Which orbitals give the best lower bound from a few operators: 6 electrons in 5 orbitals of thioacetaldehyde with its C1–C2 bond stretched to 3.45 Å

Thioacetaldehyde (C₂H₄S, SMILES CC=S, with its heavy atoms numbered from the left), with its C1–C2 bond stretched from 1.48 to 3.45 Å. Bond lengths in Å: C2–S 1.61; C1–H4 1.09. We keep 6 electrons in 5 delocalized RHF/def2-SVP orbitals, named by their main parts, and freeze the other 26. Filled in the mean field: 1 = σ(C1–H4), 2 = σ(C1–C2) − p(S), 3 = σ(C1–C2) + p(S). Empty: 4 = σ*(C1–C2–S), 5 = σ*(C1–H4).

Let a_p and b_p remove an up and a down electron from orbital p, and E_pq = a_p†a_q + b_p†b_q. Then H = Σ h_pq E_pq + ½ Σ (pq|rs) (E_pq E_rs − δ_qr E_ps) is defined by these rounded integrals, with h_pq = h_qp and (pq|rs) = (qp|rs) = (rs|pq). Any others are set to zero. That can drop small repulsion integrals. With that and the rounding, this H is only a model of the active space. Energies are in millihartree.
h11 = −2161, h22 = −1701, h33 = −1547, h44 = −1640, h55 = −1270, h12 = 3, h13 = −11, h14 = −30, h15 = −97, h23 = −122, h24 = 41, h25 = −6, h34 = −137, h35 = −11, h45 = −20
(11|11) = 700, (11|22) = 167, (11|33) = 222, (11|44) = 336, (11|55) = 630, (22|22) = 404, (22|33) = 294, (22|44) = 311, (22|55) = 164, (33|33) = 301, (33|44) = 286, (33|55) = 218, (44|44) = 378, (44|55) = 330, (55|55) = 624
(12|12) = 3, (13|13) = 12, (14|14) = 25, (15|15) = 148, (23|23) = 87, (24|24) = 87, (25|25) = 2, (34|34) = 109, (35|35) = 8, (45|45) = 19
(11|12) = −16, (11|13) = −12, (11|14) = −4, (11|15) = 7, (11|23) = 67, (11|24) = 48, (11|25) = 5, (11|34) = 136, (11|35) = 13, (11|45) = 23, (22|12) = 8, (22|13) = 8, (22|14) = 6, (22|15) = 15, (22|23) = 20, (22|24) = −93, (22|25) = 2, (22|34) = −70, (22|45) = −4, (33|12) = 5, (33|13) = 7, (33|14) = 11, (33|15) = 32, (33|23) = −27, (33|24) = 7, (33|34) = −20, (33|35) = −2, (33|45) = −2, (44|12) = 5, (44|13) = 12, (44|14) = 18, (44|15) = 67, (44|23) = 57, (44|24) = −22, (44|34) = 53, (44|35) = −3, (44|45) = −3, (55|12) = −16, (55|13) = −14, (55|14) = −8, (55|15) = −7, (55|23) = 65, (55|24) = 48, (55|25) = 3, (55|34) = 133, (55|35) = 8, (55|45) = 16
(12|13) = 6, (12|14) = 8, (12|15) = 6, (12|24) = −3, (12|34) = −2, (12|35) = 2, (12|45) = 3, (13|14) = 17, (13|15) = 13, (13|23) = 4, (13|25) = 2, (13|34) = 4, (13|35) = 4, (13|45) = 8, (14|15) = 19, (14|23) = 4, (14|24) = 4, (14|25) = 3, (14|34) = 10, (14|35) = 7, (14|45) = 13, (15|23) = 14, (15|24) = 15, (15|25) = −9, (15|34) = 37, (15|35) = −14, (15|45) = −14, (23|24) = −42, (23|34) = 50, (24|25) = −3, (24|34) = 44, (24|35) = −2, (24|45) = 2, (25|34) = −3, (25|35) = 4, (25|45) = 6, (34|35) = −3, (35|45) = 12

E₀ is the lowest energy of this finite-basis H for 6 electrons with total spin 0. ⟨H⟩ is linear in the moments γ_pq = ⟨E_pq⟩ and Γ(pq|rs) = ⟨E_pq E_rs⟩ − δ_qr γ_ps, the spin-free one- and two-electron reduced density matrices (RDMs). As H is real, we can take the state to be real, with γ_pq = γ_qp and Γ(pq|rs) = Γ(rs|pq) = Γ(qp|sr). Minimizing ⟨H⟩ over all values of the moments that meet a chosen set of necessary conditions is a semidefinite program, and gives a lower bound (the variational 2-RDM method, or bootstrap).

Our operators are the excitations E_pq, the triplet excitations M_pq = √6 b_p†a_q, the singlet pairs S_pq = b_q a_p + b_p a_q, the triplet pairs T_pq = √6 a_q a_p, the hole pairs S† and T†, and c_p = √2 a_p and c†. The square roots only clear fractions. Averaging a state over all directions of its spin leaves γ and Γ unchanged, so we always do so, for trial states too. Then γ and Γ determine the averages of our operators' products. Normal ordering gives
⟨E_pq†E_rs⟩ = δ_pr γ_qs + Γ(qp|rs)
⟨M_pq†M_rs⟩ = 3δ_pr γ_qs − Γ(qp|rs) − 2Γ(qs|rp)
⟨T_pq†T_rs⟩ = Γ(pr|qs) − Γ(ps|qr)
For holes, add 2δ_pq w_rs + 2δ_rs w_pq − δ_ps w_rq − δ_rq w_ps to each Γ(pq|rs), where w = δ − γ.

The N-representability conditions that we impose are:
- Sum rules, two for the number of electrons and one for the total spin: Σ γ_pp = 6, Σ_r Γ(pq|rr) = 5γ_pq and Σ_r Γ(pr|rq) = −γ_pq.
- Box bounds: 0 ≤ γ_pp ≤ 2, 0 ≤ Γ(pp|qq) ≤ 4, and any other γ is within ±1 and Γ within ±2.
- ⟨A†A⟩ ≥ 0 for each single operator A above.
- The square O†O has ⟨O†O⟩ ≥ 0 for every real combination O of the operators in a chosen basis, so that their moment matrix ⟨A†B⟩ is positive semidefinite. It has a block for each type of operator, and the constant 1 counts as type E. Complete blocks give the P (S, T), Q (S†, T†) and G (E, M) conditions.

This H is small enough to diagonalize, so we do that first. To make a trial state, we take the main kets of the exact lowest state, and optimize and round their amplitudes. This trial state, which we don't normalize, gives an upper bound. In its kets, pq creates the singlet pair a_p†b_q† + a_q†b_p†, and pp creates a_p†b_p†.
ψ = 100|11 22 33⟩ − 28|11 22 44⟩ + 13|11 23 44⟩ − 12|11 33 44⟩ − 9|22 33 55⟩ + 5|11 22 34⟩ + 3|11 24 33⟩ + 3|22 44 55⟩ + 2|13 22 44⟩ + |12 33 45⟩ + |13 22 45⟩ − |13 22 55⟩ − |15 22 34⟩ − |22 33 44⟩ − |22 33 45⟩ − |23 44 55⟩ + |33 44 55⟩
Its energy is U ≈ −6954.215, and its correlation energy, counted from its first ket, is 69. The orbitals hold 1.98, 1.94, 1.83, 0.23 and 0.02 electrons. By the gap we mean U minus the lower bound, and by a gain or loss a rise or fall of the lower bound. We also solve with complete blocks beforehand, and use that bound and E₀ to judge our progress and decide when to stop.

We start with these operators in the basis:
Complete blocks: S, S†, T
The bound is then −7424.

A complete block is the same condition in any orbitals, but a few operators are not, and nor are the box bounds. We add up to 15 operators in these orbitals, and then start again in localized orbitals that span the same space. To set that budget, we made a first run in each set of orbitals, not shown here. Each could go past 15 operators while its gap was still large, but had to stop once it had 27 or more. They added 15 and 15 respectively. We took the smallest number, but at least 15. At each step we look for single operators or small groups that would rule out the current minimizer, and shortlist them, mainly by cheap estimates that use ψ. We try each candidate by solving again, and keep the one that raises the bound most per operator. Those that we show or work through are picked afterwards: the winner, and a sample that favours large gains and violations. Choices are made before rounding, and ties or very near ties are broken arbitrarily. Gains, losses and computed bounds follow from the rounded gaps, so a very small gain or loss shows as zero. Moments, matrix entries, weights and other diagnostics are each rounded from unrounded values, so they can disagree in the last digits, or show as zero when small. Numbers are computed in floating point unless they are called proved. Proved bounds are rounded outwards, and the windows between them come from the printed numbers, as do percentages. By the minimizer we mean the optimal moments, taken near their analytic centre if they aren't unique.

In tables, O combines the new operators, and perhaps some already in the basis, so that its square has a negative average at the minimizer.

Steps 1 to 3, showing only what we keep:
step | gap | add | O | ⟨O†O⟩ | in ψ | gain
1 | 470 | T23†, T24†, T34† | T23† − 0.9 T24† + 0.4 T34† | −5.8 | <0.01 | 395
2 | 75.1 | T13† | T13† − T24† | −3.3 | 0.01 | 8.0
3 | 67.1 | T14† | T14† − T23† | −3.6 | 0.05 | 5.7

The dual solution is a certificate: it writes ⟨H⟩ as the bound plus nonnegative terms, such as weighted squares. A term's slack is its value in ψ, so the slacks add up to the gap and show where the bound, or ψ, falls short. In a tight certificate, an operator's square can therefore have a large weight only if the operator nearly annihilates ψ. A certificate's split into squares isn't unique, so squares that we quote in different places can come from different splits.

Step 4. The gap is 61.4. We try 22 candidates, and show 9.
Slack in each block or other part of the certificate, leaving out any that rounds to zero: S 8, S† 12, T 39, T† 2.
Terms with most slack, taking at most one from each block: the square of T45 + 0.56 T35 + 0.35 T25 − 0.34 T14 + … with weight 57 has 29.
(a) The minimizer has Γ(15|34) = −0.67 (−0.05 in ψ; coefficient 74 in ⟨H⟩, counting every term with this moment), γ33 = 1.79, γ55 = 0.08, Γ(15|51) = 0.00 and Γ(34|43) = −0.05. For O = E15 + 0.4 E43,
⟨O†O⟩ = [γ55 + Γ(15|51)] + 0.16[γ33 + Γ(34|43)] + 0.8Γ(15|34) = 0.080 + 0.278 − 0.536 = −0.178, against 0.26 in ψ.
Adding E15 and E43 gains 5.6.
(b) The minimizer has Γ(12|35) = 0.46 (0.00 in ψ; coefficient 4 in ⟨H⟩) and Γ(15|32) = −0.44 (0.00 in ψ; coefficient 28 in ⟨H⟩). For A = T13† and B = T25†,
⟨A†A⟩ = 6 − 3γ11 − 3γ33 + Γ(11|33) − Γ(13|31) = 0.15
⟨A†B⟩ = Γ(12|35) − Γ(15|32) = 0.90, ⟨B†B⟩ = 6 − 3γ22 − 3γ55 + Γ(22|55) − Γ(25|52) = 0.14
So O = A − B has ⟨O†O⟩ = −1.5, against 0.18 in ψ.
Adding T25† gains 8.4.
(c) The minimizer has Γ(12|35) = 0.46 (0.00 in ψ; coefficient 4 in ⟨H⟩) and Γ(13|25) = 0.29 (0.00 in ψ; coefficient 4 in ⟨H⟩). For A = M23, B = M15 and C = M32,
⟨A†A⟩ = 3γ33 − 2Γ(22|33) − Γ(23|32) = 0.12
⟨A†B⟩ = −2Γ(12|35) − Γ(15|32) = −0.48, ⟨B†B⟩ = 3γ55 − 2Γ(11|55) − Γ(15|51) = 0.24
⟨A†C⟩ = −3Γ(23|23) = −0.23, ⟨B†C⟩ = −2Γ(13|25) − Γ(15|23) = −0.30, ⟨C†C⟩ = 3γ22 − 2Γ(22|33) − Γ(23|32) = 0.56
So O = A + 0.9B + 0.5C has ⟨O†O⟩ = −0.91, against 0.049 in ψ.
Adding M15, M23 and M32 gains 7.7.
Gains from other candidates: E15, E23 and E51 → 7.1; E21 and E35 → 6.6; M15 and M23 → 3.1; M15, M23 and M51 → 3.6; T12† → 5.5; T45† → 4.8.
We keep T25†, which puts a triplet pair into σ(C1–C2) − p(S) and σ*(C1–H4).

Step 5. The gap is 53.0. We try 22 candidates.
The off-diagonal moments that lower the minimizer's energy most, relative to ψ, are Γ(15|34) = −0.66 (−0.05 in ψ; coefficient 74 in ⟨H⟩), Γ(15|15) = −0.33 (−0.18 in ψ; coefficient 148 in ⟨H⟩) and Γ(15|23) = −0.41 (0.00 in ψ; coefficient 28 in ⟨H⟩).
As a check, we then solve for each operator not yet in block T†, with these gains: T12† → 1.6; T15† → 0.3; T35† → 2.8; T45† → 9.3.
The best of these is also the best of our candidates. We keep T45†, which puts a triplet pair into σ*(C1–C2–S) and σ*(C1–H4). The new certificate has T45† in the square of T13† + 0.88 T14† − 0.16 T45† − 0.12 T25† + …, with weight 50, and its cross terms with T45† supply 16 of the coefficient 74 of Γ(15|34) in ⟨H⟩.

Step 6. The gap is 43.7. We try 22 candidates, and show 11.
Terms with most slack: the square of T35 + 0.97 T45 − 0.27 T14 − 0.14 T13 + … with weight 49 has 16; the square of T13† + 0.89 T14† − 0.16 T45† − 0.12 T25† + … with weight 49 has 8; the square of S13† + 0.77 S14† + 0.53 S11† + 0.46 S12† + … with weight 56 has 4.4.
(a) The minimizer has γ55 = 0.06 (0.02 in ψ). For A = T25† and B = T35†,
⟨A†A⟩ = 6 − 3γ22 − 3γ55 + Γ(22|55) − Γ(25|52) = 0.13
⟨A†B⟩ = −3γ23 + Γ(23|55) − Γ(25|53) = 0.316, ⟨B†B⟩ = 6 − 3γ33 − 3γ55 + Γ(33|55) − Γ(35|53) = 0.46
So O = A − 0.6B has ⟨O†O⟩ = −0.084, against 0.018 in ψ.
Adding T35† gains 0.4.
(b) The minimizer has Γ(13|24) = 0.22 (0.00 in ψ; coefficient 0 in ⟨H⟩), γ11 = 1.93, γ44 = 0.26, Γ(13|31) = −1.77 and Γ(24|42) = −0.20. For O = E24 − 0.8 E31,
⟨O†O⟩ = [γ44 + Γ(24|42)] + 0.64[γ11 + Γ(13|31)] − 1.6Γ(13|24) = 0.060 + 0.102 − 0.352 = −0.190, against 0.17 in ψ.
Adding E24 and E31 gains 0.6.
(c) The minimizer has Γ(14|23) = −0.22 (0.00 in ψ; coefficient 8 in ⟨H⟩). For A = M24, B = M21, C = M31 and D = M34,
⟨A†A⟩ = 3γ44 − 2Γ(22|44) − Γ(24|42) = 0.18
⟨A†B⟩ = 3γ14 − Γ(12|24) − 2Γ(14|22) = 0.00, ⟨B†B⟩ = 3γ11 − 2Γ(11|22) − Γ(12|21) = 0.15
⟨A†C⟩ = −Γ(13|24) − 2Γ(14|23) = 0.23, ⟨B†C⟩ = −2Γ(11|23) − Γ(12|31) = 0.28, ⟨C†C⟩ = 3γ11 − 2Γ(11|33) − Γ(13|31) = 0.43
⟨A†D⟩ = −2Γ(23|44) − Γ(24|43) = 0.28, ⟨B†D⟩ = −Γ(12|34) − 2Γ(14|32) = 0.00, ⟨C†D⟩ = 3γ14 − Γ(13|34) − 2Γ(14|33) = −0.01, ⟨D†D⟩ = 3γ44 − 2Γ(33|44) − Γ(34|43) = 0.56
So O = A + 0.8B − 0.8C − 0.4D has ⟨O†O⟩ = −0.32, against 0.10 in ψ.
Adding M21, M24, M31 and M34 gains 1.5.
Gains from other candidates: E14 and E32 → 0.5; E15, E34, E43 and E51 → 10.1; E15 and E43 → 2.2; E21, E24, E25 and E31 → 2.1; E21 and E31 → 0.2; E24, E25 and E31 → 0.8; T12† → 2.1; T15† → 0.3.
We keep E15, E34, E43 and E51. To see why E15 and E51 go together, note that E15|22 33 55⟩ = E51|11 22 33⟩. These kets have amplitudes −9 and 100 in ψ, so they cancel in E15 + 0.09 E51. Its square averages to 0.0023 in ψ, against 0.018 for E15 alone. The new certificate has E51 in the square of E15 + 0.32 E34 + 0.17 E43 + 0.16 E51, with weight 102, and its cross terms with E51 supply 33 of the coefficient 148 of Γ(15|15) in ⟨H⟩.

Step 7. The gap is 33.6. We try 32 candidates, and show 10.
(a) The minimizer has Γ(15|24) = −0.37 (−0.02 in ψ; coefficient 30 in ⟨H⟩), γ11 = 1.95, γ22 = 1.91, γ55 = 0.053, Γ(15|15) = −0.27, Γ(15|42) = 0.01, Γ(15|51) = −0.001 and Γ(24|42) = −0.19. For O = E15 + 0.2 E42 + 0.1 E51,
⟨O†O⟩ = [γ55 + Γ(15|51)] + 0.04[γ22 + Γ(24|42)] + 0.01[γ11 + Γ(15|51)] + 0.4Γ(15|24) + 0.2Γ(15|15) + 0.04Γ(15|42) = 0.052 + 0.069 + 0.019 − 0.148 − 0.054 + 0.000 = −0.062, against 0.066 in ψ.
Adding E42 gains 5.6.
(b) The minimizer has Γ(15|44) = −0.161 (0.00 in ψ; coefficient 134 in ⟨H⟩), γ44 = 0.28 and Γ(44|44) = 0.26. For O = E15 + 0.3 E44 + 0.2 E51,
⟨O†O⟩ = [γ55 + Γ(15|51)] + 0.09[γ44 + Γ(44|44)] + 0.04[γ11 + Γ(15|51)] + 0.72Γ(15|44) + 0.4Γ(15|15) = 0.052 + 0.049 + 0.078 − 0.116 − 0.108 = −0.045, against 0.065 in ψ.
Adding E44 gains 5.2.
(c) The minimizer has Γ(15|22) = 0.29 (−0.01 in ψ; coefficient 30 in ⟨H⟩) and Γ(12|25) = −0.27 (0.00 in ψ; coefficient 0 in ⟨H⟩). For A = T12† and B = T25†,
⟨A†A⟩ = 6 − 3γ11 − 3γ22 + Γ(11|22) − Γ(12|21) = 0.10
⟨A†B⟩ = 3γ15 + Γ(12|25) − Γ(15|22) = −0.61, ⟨B†B⟩ = 6 − 3γ22 − 3γ55 + Γ(22|55) − Γ(25|52) = 0.17
So O = A + 0.9B has ⟨O†O⟩ = −0.86, against 0.14 in ψ.
Adding T12† gains 5.5.
Gains from other candidates: E22 → 2.5; E23 → 1.1; E24 → 1.4; E32 → 2.2; M21 and M25 → 3.2; M21, M25 and M31 → 9.5; T35† → 2.3.
We keep E42, which moves an electron from σ(C1–C2) − p(S) to σ*(C1–C2–S). The new certificate has E42 in the square of E15 + 0.39 E34 + 0.19 E43 + 0.1 E42 + …, with weight 121, and its cross terms with E42 supply 24 of the coefficient 30 of Γ(15|24) in ⟨H⟩.

Step 8. The gap is 27.96. We try 31 candidates, and show 6.
Off the diagonal, the energy is lowered most by Γ(15|44) = −0.17 (0.00 in ψ; coefficient 134 in ⟨H⟩), Γ(15|15) = −0.26 (−0.18 in ψ; coefficient 148 in ⟨H⟩) and Γ(15|33) = −0.14 (0.00 in ψ; coefficient 64 in ⟨H⟩).
add | O | ⟨O†O⟩ | in ψ | gain
E23 | E15 + 0.7 E23 + 0.2 E51 | −0.049 | 0.071 | 1.72
E32 | E15 + 0.7 E32 | −0.28 | 0.12 | 3.51
E35 | E35 + 0.4 E34 + 0.1 E43 | −0.014 | 0.0085 | 0.16
E44 | E15 + 0.3 E44 + 0.2 E51 | −0.050 | 0.065 | 6.09
M21, M25, M31 | M25 + 0.8 M21 − 0.5 M31 | −0.77 | 0.014 | 9.67
T12† | T12† + 0.9 T25† | −0.83 | 0.14 | 5.95
We keep E44, which counts the electrons in σ*(C1–C2–S).

Step 9. The gap is 21.87. We try 28 candidates, and show 10.
Terms with most slack: the square of T35 + 0.26 T34 − 0.25 T25 + 0.21 T14 + … with weight 39 has 10; the square of E15 + 0.19 E34 + 0.15 E44 + 0.13 E51 + … with weight 212 has 3.0.
add | O | ⟨O†O⟩ | in ψ | gain
E22, E33 | E15 − 0.6 E22 + 0.6 E33 | −0.48 | 0.14 | 4.02
E32 | E15 + 0.8 E32 | −0.33 | 0.15 | 4.34
E33 | E15 − 0.2 E34 + 0.1 E44 + 0.1 E51 + 0.06 E33 | −0.012 | 0.019 | 0.58
M15, M22 | M15 − M22 | −0.31 | 0.15 | 0.94
M15, M33 | M15 + M33 | −0.23 | 0.15 | 0.56
M21, M25 | M25 + 0.8 M21 | −0.40 | 0.11 | 2.27
M25, M31 | M25 − 0.5 M31 | −0.19 | 0.13 | 1.20
T12† | T12† + 0.9 T25† | −0.90 | 0.14 | 5.10
T15† | T15† + 0.5 T14† − 0.3 T25† | −0.041 | 0.023 | 0.64
T35† | T13† − 0.6 T35† | −0.37 | 0.19 | 3.05
We keep T12†, which puts a triplet pair into σ(C1–H4) and σ(C1–C2) − p(S). Since T12† puts an electron into the nearly full σ(C1–H4), it nearly annihilates ψ, and its square averages to only 0.0010 there. The new certificate has T12† in the square of T13† − 0.55 T12† − 0.32 T25† + 0.15 T34† + …, with weight 23, and its cross terms with T12† supply 3.7 of the coefficient 8 of Γ(14|23) in ⟨H⟩.

Step 10. The gap is 16.77. We try 22 candidates, and show 4.
Slack by part: single operators 0.4, E 2.0, S 2.1, S† 3.8, T 7.4, T† 1.1.
Off the diagonal, the energy is lowered most by Γ(15|23) = −0.36 (0.00 in ψ; coefficient 28 in ⟨H⟩), Γ(15|15) = −0.23 (−0.18 in ψ; coefficient 148 in ⟨H⟩), Γ(15|44) = −0.05 (0.00 in ψ; coefficient 134 in ⟨H⟩) and Γ(15|34) = −0.10 (−0.05 in ψ; coefficient 74 in ⟨H⟩).
add | O | ⟨O†O⟩ | in ψ | gain
E23 | E23 + 0.4 E44 + 0.2 E51 | −0.051 | 0.090 | 3.40
E32 | E15 + 0.8 E32 | −0.39 | 0.15 | 6.70
T15† | T15† − 0.8 T12† − 0.4 T25† | −0.075 | 0.021 | 0.52
T35† | T12† − 0.7 T35† | −0.68 | 0.25 | 9.05
We keep T35†, which puts a triplet pair into σ(C1–C2) + p(S) and σ*(C1–H4). The operator T35† − 1.8 T25† puts an electron into the combination of orbitals φ3 − 1.8φ2 (where φ_p is orbital p), which already holds 2.00 electrons. So its square averages to only 0.052 in ψ, against 0.52 for T35† alone. The new certificate has T35† in the square of T25† + 0.76 T12† − 0.66 T35† − 0.49 T14† + …, with weight 12, and its cross terms with T35† supply 12 of the coefficient 28 of Γ(15|23) in ⟨H⟩.

With 15 operators added, the bound is −6961.94 and the gap is 7.72.

The sum-of-squares certificate for the conditions that we chose, rounded to rational numbers and verified in exact arithmetic, proves E₀ ≥ −6961.93. These are some of its main squares:
weight | operator | slack
290 | E15 + 0.12 E34 + 0.11 E51 + 0.09 E43 + … | 1.2
196 | S23† − 0.47 S24† + 0.17 S34† − 0.16 S33† + … | 0.1
33 | S44 − 0.31 S34 + 0.3 S33 + 0.27 S23 + … | 0.4
Since E15 takes an electron from the nearly empty σ*(C1–H4), it nearly annihilates ψ, and its square averages to only 0.018 there.

With the trial state, we have proved −6961.93 ≤ E₀ ≤ −6954.21, a window of 7.72, or 11% of ψ's correlation energy. Our earlier diagonalization gave E₀ ≈ −6955.28, so the lower bound is off by 6.65 and the upper by 1.07.

Now take localized orbitals. In terms of the first set of orbitals χ, they are:
1 = σ(C1–H4) ≈ χ1
2 = σ(C1–C2) ≈ 0.84χ2 + 0.54χ3
3 = p(S) ≈ −0.54χ2 + 0.84χ3
4 = σ*(C1–C2–S) ≈ χ4 − 0.10χ5
5 = σ*(C1–H4) ≈ 0.10χ4 + χ5
The integrals are rounded afresh, so E₀ may change a little:
h11 = −2161, h22 = −1767, h33 = −1481, h44 = −1633, h55 = −1277, h12 = −10, h13 = −6, h14 = −20, h15 = −99, h23 = 20, h24 = −39, h25 = −17, h34 = −136, h35 = −19, h45 = −55
(11|11) = 701, (11|22) = 244, (11|33) = 144, (11|44) = 334, (11|55) = 632, (22|22) = 433, (22|33) = 229, (22|44) = 356, (22|55) = 239, (33|33) = 403, (33|44) = 241, (33|55) = 143, (44|44) = 379, (44|55) = 329, (55|55) = 626
(12|12) = 10, (13|13) = 4, (14|14) = 22, (15|15) = 151, (23|23) = 22, (24|24) = 134, (25|25) = 8, (34|34) = 62, (35|35) = 3, (45|45) = 18
(11|12) = −12, (11|13) = −6, (11|14) = −6, (11|15) = 6, (11|23) = 52, (11|24) = 113, (11|25) = 22, (11|34) = 87, (11|35) = 16, (11|45) = −6, (22|12) = 10, (22|13) = 6, (22|14) = 11, (22|15) = 34, (22|23) = −19, (22|24) = −90, (22|25) = −8, (22|34) = 47, (22|35) = 2, (22|45) = 8, (33|12) = 4, (33|13) = 3, (33|14) = 4, (33|15) = 15, (33|23) = −31, (33|24) = −31, (33|25) = −3, (33|34) = −76, (33|35) = −8, (33|45) = 7, (44|12) = 9, (44|13) = 5, (44|14) = 9, (44|15) = 70, (44|23) = 12, (44|24) = 11, (44|25) = −3, (44|34) = 56, (44|35) = 2, (55|12) = −12, (55|13) = −6, (55|14) = −6, (55|15) = −10, (55|23) = 51, (55|24) = 110, (55|25) = 20, (55|34) = 85, (55|35) = 15, (55|45) = −10
(12|13) = 6, (12|14) = 14, (12|15) = 13, (12|25) = 4, (12|34) = 2, (12|35) = 3, (12|45) = 10, (13|14) = 9, (13|15) = 8, (13|25) = 3, (13|35) = 2, (13|45) = 6, (14|15) = 7, (14|23) = 2, (14|24) = 3, (14|25) = 8, (14|34) = 3, (14|35) = 5, (14|45) = 16, (15|23) = 13, (15|24) = 34, (15|25) = −9, (15|34) = 23, (15|35) = −5, (15|45) = −5, (23|24) = 47, (23|25) = 3, (23|34) = 21, (23|35) = 2, (23|45) = −3, (24|25) = 8, (24|34) = 28, (24|35) = 2, (24|45) = −9, (25|35) = 5, (25|45) = 9, (34|35) = 5, (34|45) = −3, (35|45) = 6

As before, we first diagonalize H, solve with complete blocks, and make a trial state:
ψ = 500|11 22 33⟩ − 143|11 33 44⟩ + 62|11 23 44⟩ − 57|11 22 44⟩ − 44|22 33 55⟩ + 29|11 24 33⟩ + 13|33 44 55⟩ − 12|11 33 45⟩ + 10|11 22 34⟩ + 8|12 33 45⟩ − 8|14 22 33⟩ + 7|12 33 44⟩ + 6|13 22 44⟩ − 6|22 33 44⟩ − 6|23 44 55⟩ − 5|11 22 45⟩ + 5|11 23 45⟩ + 5|13 22 45⟩ + 5|22 44 55⟩ + 4|15 33 44⟩ + 3|11 25 33⟩ − 3|12 33 55⟩ − 3|15 22 33⟩ − 3|15 22 34⟩ + 3|15 22 44⟩ − 3|15 24 33⟩ − 3|22 33 45⟩ − 3|24 33 55⟩
Its energy is U ≈ −6955.253, and its correlation energy, counted from its first ket, is 70. The orbitals hold 1.98, 1.82, 1.95, 0.23 and 0.02 electrons.

With the same starting basis, the bound is −7436.

Step 1. The gap is 481. We try 22 candidates, and show 7.
Slack by part: S 12, S† 33, T 436.
(a) The minimizer has Γ(12|43) = −1.28 (0.00 in ψ; coefficient 4 in ⟨H⟩) and Γ(13|42) = 1.26 (0.00 in ψ; coefficient 0 in ⟨H⟩). For A = T14† and B = T23†,
⟨A†A⟩ = 6 − 3γ11 − 3γ44 + Γ(11|44) − Γ(14|41) = 0.02
⟨A†B⟩ = Γ(12|43) − Γ(13|42) = −2.54, ⟨B†B⟩ = 6 − 3γ22 − 3γ33 + Γ(22|33) − Γ(23|32) = 0
So O = A + B has ⟨O†O⟩ = −5.1, against 0.05 in ψ.
Adding T14† and T23† gains 12.
(b) The minimizer has Γ(12|41) = 1.24 (−0.07 in ψ; coefficient 28 in ⟨H⟩), γ22 = 1.36, γ24 = −0.01, γ44 = 0.90, Γ(12|21) = −1.35 and Γ(14|41) = −0.86. For O = E12 − E14,
⟨O†O⟩ = [γ22 + Γ(12|21)] + [γ44 + Γ(14|41)] − 2[γ24 + Γ(12|41)] = 0.01 + 0.04 − 2.46 = −2.41, against 0.02 in ψ.
Adding E12 and E14 gains 119.
Gains from other candidates: M12 and M14 → 96; T12†, T13† and T14† → 374; T14† and T34† → 11; T23†, T24† and T34† → 409; T23† and T34† → 204.
We keep T23†, T24† and T34†. The operator T24† − 1.9 T34† puts an electron into the combination of orbitals φ2 − 1.9φ3, which already holds 2.00 electrons. So its square averages to only 0.0010 in ψ, against 0.0052 for T24† alone. The new certificate has T24† in the square of T34† + 0.92 T23† − 0.63 T24†, with weight 65, and its cross terms with T24† supply 75 of the coefficient 94 of Γ(23|42) in ⟨H⟩.

Step 2. The gap is 72.2. We try 22 candidates, and show 8.
Off the diagonal, the energy is lowered most by Γ(15|24) = −0.55 (−0.05 in ψ; coefficient 68 in ⟨H⟩), Γ(15|15) = −0.35 (−0.17 in ψ; coefficient 151 in ⟨H⟩), Γ(15|34) = −0.43 (−0.04 in ψ; coefficient 46 in ⟨H⟩) and Γ(15|44) = −0.12 (−0.01 in ψ; coefficient 140 in ⟨H⟩).
add | O | ⟨O†O⟩ | in ψ | gain
E12, E34 | E12 + 0.9 E34 | −1.3 | 0.06 | 2.3
E13, E21, E24 | E24 − 0.9 E13 − 0.5 E21 | −1.6 | 0.25 | 3.0
M12, M31, M34 | M34 + 0.9 M12 + 0.6 M31 | −1.6 | 0.26 | 3.2
M13, M24, M43 | M13 − 0.8 M24 + 0.2 M43 | −1.0 | 0.41 | 1.8
M14, M22 | M22 + 0.9 M14 | −0.56 | 0.11 | 1.0
T12† | T24† − 0.9 T12† | −1.6 | 0.01 | 5.7
T14† | T14† + T23† | −3.2 | 0.05 | 5.6
T35† | T23† + 0.8 T35† | −0.59 | 0.10 | 3.3
We keep T12†, which puts a triplet pair into σ(C1–H4) and σ(C1–C2). The new certificate has T12† in the square of T24† + 0.73 T23† − 0.38 T12† + 0.31 T34†, with weight 12, and its cross terms with T12† supply 8.8 of the coefficient 22 of Γ(14|22) in ⟨H⟩.

Step 3. The gap is 66.5. We try 22 candidates, and show 8.
Slack by part: single operators 2, S 8, S† 12, T 45.
Terms with most slack: the square of T45 + 0.56 T25 − 0.37 T14 + 0.23 T35 + … with weight 51 has 28.
(a) The minimizer has Γ(12|43) = −0.89 (0.00 in ψ; coefficient 4 in ⟨H⟩) and Γ(13|42) = 0.87 (0.00 in ψ; coefficient 0 in ⟨H⟩). For A = T14† and B = T23†,
⟨A†A⟩ = 6 − 3γ11 − 3γ44 + Γ(11|44) − Γ(14|41) = 0
⟨A†B⟩ = Γ(12|43) − Γ(13|42) = −1.76, ⟨B†B⟩ = 6 − 3γ22 − 3γ33 + Γ(22|33) − Γ(23|32) = 0.00
So O = A + B has ⟨O†O⟩ = −3.5, against 0.05 in ψ.
Adding T14† gains 6.9.
(b) The minimizer has Γ(13|25) = 0.28 (0.00 in ψ; coefficient 6 in ⟨H⟩) and Γ(15|23) = −0.27 (0.00 in ψ; coefficient 26 in ⟨H⟩). For A = T12† and B = T35†,
⟨A†A⟩ = 6 − 3γ11 − 3γ22 + Γ(11|22) − Γ(12|21) = 0.15
⟨A†B⟩ = Γ(13|25) − Γ(15|23) = 0.55, ⟨B†B⟩ = 6 − 3γ33 − 3γ55 + Γ(33|55) − Γ(35|53) = 0.14
So O = A − B has ⟨O†O⟩ = −0.81, against 0.17 in ψ.
Adding T35† gains 7.1.
(c) The minimizer has Γ(13|42) = 0.87 (0.00 in ψ; coefficient 0 in ⟨H⟩), γ22 = 1.78, γ44 = 0.29, Γ(11|22) = 3.50, Γ(12|21) = −1.75, Γ(12|43) = −0.89, Γ(33|44) = 0.43 and Γ(34|43) = −0.21. For O = M12 + 0.9 M34,
⟨O†O⟩ = [3γ22 − 2Γ(11|22) − Γ(12|21)] + 0.81[3γ44 − 2Γ(33|44) − Γ(34|43)] − 1.8[Γ(12|43) + 2Γ(13|42)] = 0.09 + 0.18 − 1.53 = −1.26, against 0.19 in ψ.
Adding M12 and M34 gains 3.0.
Gains from other candidates: E12 and E34 → 3.6; E15 and E32 → 1.1; E21 and E43 → 1.4; E31 and E35 → 3.4; T25† → 0.6.
We keep T35†, which puts a triplet pair into p(S) and σ*(C1–H4). The new certificate has T35† in the square of T23† + 0.54 T35† + 0.46 T34† − 0.45 T12† + …, with weight 17, and its cross terms with T35† supply 8.4 of the coefficient 26 of Γ(15|23) in ⟨H⟩.

Step 4. The gap is 59.4. We try 22 candidates, and show 11.
(a) The minimizer has Γ(15|24) = −0.53 (−0.05 in ψ; coefficient 68 in ⟨H⟩), γ22 = 1.79, γ55 = 0.08, Γ(15|51) = 0.00 and Γ(24|42) = −0.07. For O = E15 + 0.3 E42,
⟨O†O⟩ = [γ55 + Γ(15|51)] + 0.09[γ22 + Γ(24|42)] + 0.6Γ(15|24) = 0.080 + 0.155 − 0.318 = −0.083, against 0.15 in ψ.
Adding E15 and E42 gains 2.1.
(b) The minimizer has Γ(12|43) = −0.89 (0.00 in ψ; coefficient 4 in ⟨H⟩) and Γ(13|42) = 0.87 (0.00 in ψ; coefficient 0 in ⟨H⟩). For A = T14† and B = T23†,
⟨A†A⟩ = 6 − 3γ11 − 3γ44 + Γ(11|44) − Γ(14|41) = 0
⟨A†B⟩ = Γ(12|43) − Γ(13|42) = −1.76, ⟨B†B⟩ = 6 − 3γ22 − 3γ33 + Γ(22|33) − Γ(23|32) = 0.00
So O = A + B has ⟨O†O⟩ = −3.5, against 0.05 in ψ.
Adding T14† gains 8.9.
(c) The minimizer has Γ(15|33) = 0.33 (−0.03 in ψ; coefficient 30 in ⟨H⟩) and Γ(13|35) = −0.33 (0.02 in ψ; coefficient 4 in ⟨H⟩). For A = T13† and B = T35†,
⟨A†A⟩ = 6 − 3γ11 − 3γ33 + Γ(11|33) − Γ(13|31) = 0.13
⟨A†B⟩ = 3γ15 + Γ(13|35) − Γ(15|33) = −0.68, ⟨B†B⟩ = 6 − 3γ33 − 3γ55 + Γ(33|55) − Γ(35|53) = 0.10
So O = A + B has ⟨O†O⟩ = −1.1, against 0.15 in ψ.
Adding T13† gains 5.1.
Gains from other candidates: E15 and E23 → 0.9; E31 and E35 → 4.7; E31 and E42 → 0.9; M12 and M34 → 1.0; M15 and M33 → 1.0; M31 and M35 → 2.8; T15† → 0.9; T45† → 2.4.
We keep T14†, which puts a triplet pair into σ(C1–H4) and σ*(C1–C2–S).

Steps 5 to 10, showing only what we keep:
step | gap | add | O | ⟨O†O⟩ | in ψ | gain
5 | 50.5 | T25† | T12† − T25† + 0.9 T23† | −1.1 | 0.56 | 5.1
6 | 45.4 | T13† | T13† − 0.8 T25† | −0.69 | 0.35 | 7.4
7 | 38.0 | E15, E24, E42, E51 | E15 + 0.9 E24 + 0.5 E42 + 0.4 E51 | −0.74 | 0.30 | 15.7
8 | 22.34 | E43 | E15 + 0.3 E43 | −0.11 | 0.15 | 11.54
9 | 10.80 | E44 | E15 + 0.3 E44 + 0.1 E51 | −0.031 | 0.036 | 3.23
10 | 7.57 | T15† | T15† + 0.6 T14† | −0.039 | 0.015 | 0.77

With 15 operators added, the bound is −6962.05 and the gap is 6.80.

The sum-of-squares certificate for the conditions that we chose, rounded to rational numbers and verified in exact arithmetic, proves E₀ ≥ −6962.06. These are some of its main squares:
weight | operator | slack
313 | E15 + 0.11 E51 + 0.1 E24 + 0.07 E42 + … | 0.9
173 | S24† − 0.36 S22† + 0.09 S23† + 0.08 S15† + … | 0.2
30 | S44 − 0.46 S24 + 0.31 S22 + 0.27 S23 + … | 0.3
Note that E15|22 33 55⟩ = E51|11 22 33⟩. These kets have amplitudes −44 and 500 in ψ, so they cancel in E15 + 0.088 E51. Its square averages to 0.0029 in ψ, against 0.018 for E15 alone.

With the trial state, we have proved −6962.06 ≤ E₀ ≤ −6955.25, a window of 6.81, or 10% of ψ's correlation energy. Our earlier diagonalization gave E₀ ≈ −6955.48, so the lower bound is off by 6.58 and the upper by 0.23.

Each set of orbitals has its own trial state, and complete blocks would leave them gaps of 2.735 and 1.854. So to compare them, we give how far each gap is above that:
operators added, at most | delocalized orbitals | localized orbitals
0 | 467 | 479
3 | 72.4 | 70.3
6 | 50.3 | 48.6
9 | 41.0 | 36.1
12 | 25.22 | 20.49
15 | 4.98 | 4.95